Building a superpotential for a Klapisch-type model potential, one function at a time

In the continuum in three dimensions, H = −½∇² + V(r) in atomic units, with V(r) = −(1 + 4e^(−4r) + 2r e^(−2r))/r. Bound the lowest level E with ℓ = 2 and with ℓ = 4 by factorizing H. Errors are relative to the binding energy.

Bounds are rounded outwards (lower ones down, upper ones up). Errors come from the printed numbers, unless stated otherwise.

For ℓ = 2 and any φ(r), let A = d/dr − 3/r + φ. On reduced radial functions H = ½A†A + L, where L = V + ½(φ′ + 6φ/r − φ²), so E ≥ inf L (Barta), as A†A ≥ 0. If the solution of Au = 0 has a finite norm and energy, it gives the upper bound ⟨L⟩. Maximizing inf L is a convex problem. Of 27 candidate terms, each step adds the one that does best and can be rounded and proved in interval arithmetic, with near ties going to the shorter formula. A few of the others, picked by rank, are compared with it, using unrounded and uncertified optima. The tables give each step's bounds, L at a few radii, and the time to round and prove the lower bound. Errors are measured from the middle of the node count's interval.

1. Alone, 1/√r leaves an error of 19%. Using 1/(2 + r) instead would make it 1.7 times as large, and using 1/r instead would make it 2.3 times as large. With φ = 1/√r, L = 2.75/r^(3/2) − 1.5/r − 2e^(−2r) − 4e^(−4r)/r ≥ −0.0662, tightest at r ≈ 7.6. Here u = r³ exp(−2√r).
2. Adding r e^(−0.05r) removes 95% of the error. That gain would be 98% as large with r/(400 + r²), 94% with r e^(−0.0025r²) and under 1% with 1/r. With φ = 0.55/√r + 0.0269r e^(−0.05r), L = 1.5125/r^(3/2) − 1.15125/r + 0.09415e^(−0.05r) − 0.014795√r e^(−0.05r) − 0.0006725r e^(−0.05r) − 0.000361805r²e^(−0.1r) − 2e^(−2r) − 4e^(−4r)/r ≥ −0.05626, tightest at r ≈ 6.3 and 14. Here u = r³ exp(−1.1√r + 10.76e^(−0.05r) + 0.538r e^(−0.05r)).
3. Adding 1/(2 + r) removes 40% of the error. That gain would be 66% as large with e^(−0.5r), 43% with r e^(−0.2r) and under 1% with 1/r. With φ = 1.3/√r + 0.0166r e^(−0.05r) − 2.133/(2 + r), φ′ = −0.65/r^(3/2) + 0.00083(20 − r)e^(−0.05r) + 2.133/(2 + r)² and L ≥ −0.05603, tightest at r ≈ 5.3 and 12.
4. Adding r e^(−0.0004r²) removes 83% of the error. That gain would be 99% as large with r/(2500 + r²). With φ = 2.1/√r − 0.0032r e^(−0.05r) − 4.2705/(2 + r) + 0.004819r e^(−0.0004r²), φ′ = −1.05/r^(3/2) + 0.00016(r − 20)e^(−0.05r) + 4.2705/(2 + r)² + 0.0000038552(1250 − r²)e^(−0.0004r²) and L ≥ −0.055749, tightest at r ≈ 4.8, 11 and 20.
5. Adding r/√(25 + r²) removes 77% of the error. That gain would be 96% as large with a constant. With φ = 1.2/√r + 0.0006r e^(−0.05r) − 1.9726/(2 + r) + 0.003717r e^(−0.0004r²) + 0.089693r/√(25 + r²), φ′ = −0.6/r^(3/2) + 0.00003(20 − r)e^(−0.05r) + 1.9726/(2 + r)² + 0.0000029736(1250 − r²)e^(−0.0004r²) + 2.242325/(25 + r²)^(3/2) and L ≥ −0.055703, tightest at r ≈ 2.2, 5.2, 9.8 and 18.

A validated node count gives −0.055689613 < E < −0.055689611.
step | lower | error | upper | error | L(3) | L(6.5) | L(10) | L(14) | L(20) | time
1 | −0.0662 | 19% | −0.0516 | 7.3% | 0.0243 | −0.0648 | −0.0630 | −0.0546 | −0.0443 | 20 ms
2 | −0.05626 | 1.0% | −0.055659 | 0.055% | −0.04280 | −0.05622 | −0.05596 | −0.05626 | −0.05489 | 50 ms
3 | −0.05603 | 0.61% | −0.055668 | 0.039% | −0.05257 | −0.05591 | −0.05593 | −0.05591 | −0.05394 | 80 ms
4 | −0.055749 | 0.11% | −0.0556872 | 0.0043% | −0.05466 | −0.055709 | −0.055745 | −0.055733 | −0.055748 | 0.2 s
5 | −0.055703 | 0.024% | −0.05568946 | 0.00027% | −0.055524 | −0.055694 | −0.055702 | −0.055696 | −0.055687 | 0.2 s

Refitting without one term multiplies the final unrounded error by 510 (1/√r), 1.1 (r e^(−0.05r)), 32 (1/(2 + r)), 18 (r e^(−0.0004r²)) and 4.5 (r/√(25 + r²)). At step 5 the dual optimum (uncertified), the lowest-energy distribution that these terms can't rule out, puts probabilities 0.006, 0.186, 0.594 and 0.214 at r ≈ 2.20, 5.20, 9.76 and 17.1. Its ⟨r⟩ ≈ 10.4 and ⟨V⟩ ≈ −0.112 compare with the true 10.5 and −0.112.

For ℓ = 4, L = V + ½(φ′ + 10φ/r − φ²).

1. Alone, 1/√r leaves an error of 11%. Using 1/(5 + r) instead would make it 1.7 times as large, and using 1/r instead would make it 2.2 times as large. With φ = 1/√r, L = 4.75/r^(3/2) − 1.5/r − 2e^(−2r) − 4e^(−4r)/r ≥ −0.0222, tightest at r ≈ 23. Here u = r⁵ exp(−2√r).
2. Adding r/√(400 + r²) removes 97% of the error. That gain would be 99% as large with r e^(−0.02r). With φ = 0.45/√r + 0.1408r/√(400 + r²), L = 2.1375/r^(3/2) − 1.10125/r + 0.7744/√(400 + r²) − 0.06336√r/√(400 + r²) − 0.00991232r²/(400 + r²) − 0.0704r²/(400 + r²)^(3/2) − 2e^(−2r) − 4e^(−4r)/r ≥ −0.020062, tightest at r ≈ 29. Here u = r⁵ exp(−0.9√r − 0.1408√(400 + r²)).
3. Adding r/√(10000 + r²) removes 52% of the error. That gain would be 87% as large with r/(10000 + r²). With φ = 0.48/√r + 0.119r/√(400 + r²) + 0.0478r/√(10000 + r²), φ′ = −0.24/r^(3/2) + 47.6/(400 + r²)^(3/2) + 478/(10000 + r²)^(3/2) and L ≥ −0.02003, tightest at r ≈ 18 and 34.

A validated node count gives −0.02000001 < E < −0.02000000.
step | lower | error | upper | error | L(10) | L(19) | L(27) | L(36) | L(50) | time
1 | −0.0222 | 11% | −0.01904 | 4.8% | 0.0002 | −0.0216 | −0.0217 | −0.0197 | −0.0166 | 10 ms
2 | −0.020062 | 0.31% | −0.0199985 | 0.0075% | −0.019472 | −0.020004 | −0.020056 | −0.020002 | −0.019591 | 50 ms
3 | −0.02003 | 0.15% | −0.0199989 | 0.0055% | −0.01855 | −0.020026 | −0.020020 | −0.020029 | −0.019991 | 90 ms

At step 3 the dual optimum (uncertified), the lowest-energy distribution that these terms can't rule out, puts probabilities 0.373 and 0.627 at r ≈ 17.5 and 33.3. Its ⟨r⟩ ≈ 27.4 and ⟨V⟩ ≈ −0.0401 compare with the true 27.5 and −0.0400.

These factorizations alone put the excitation energy between 0.035659 and 0.035705.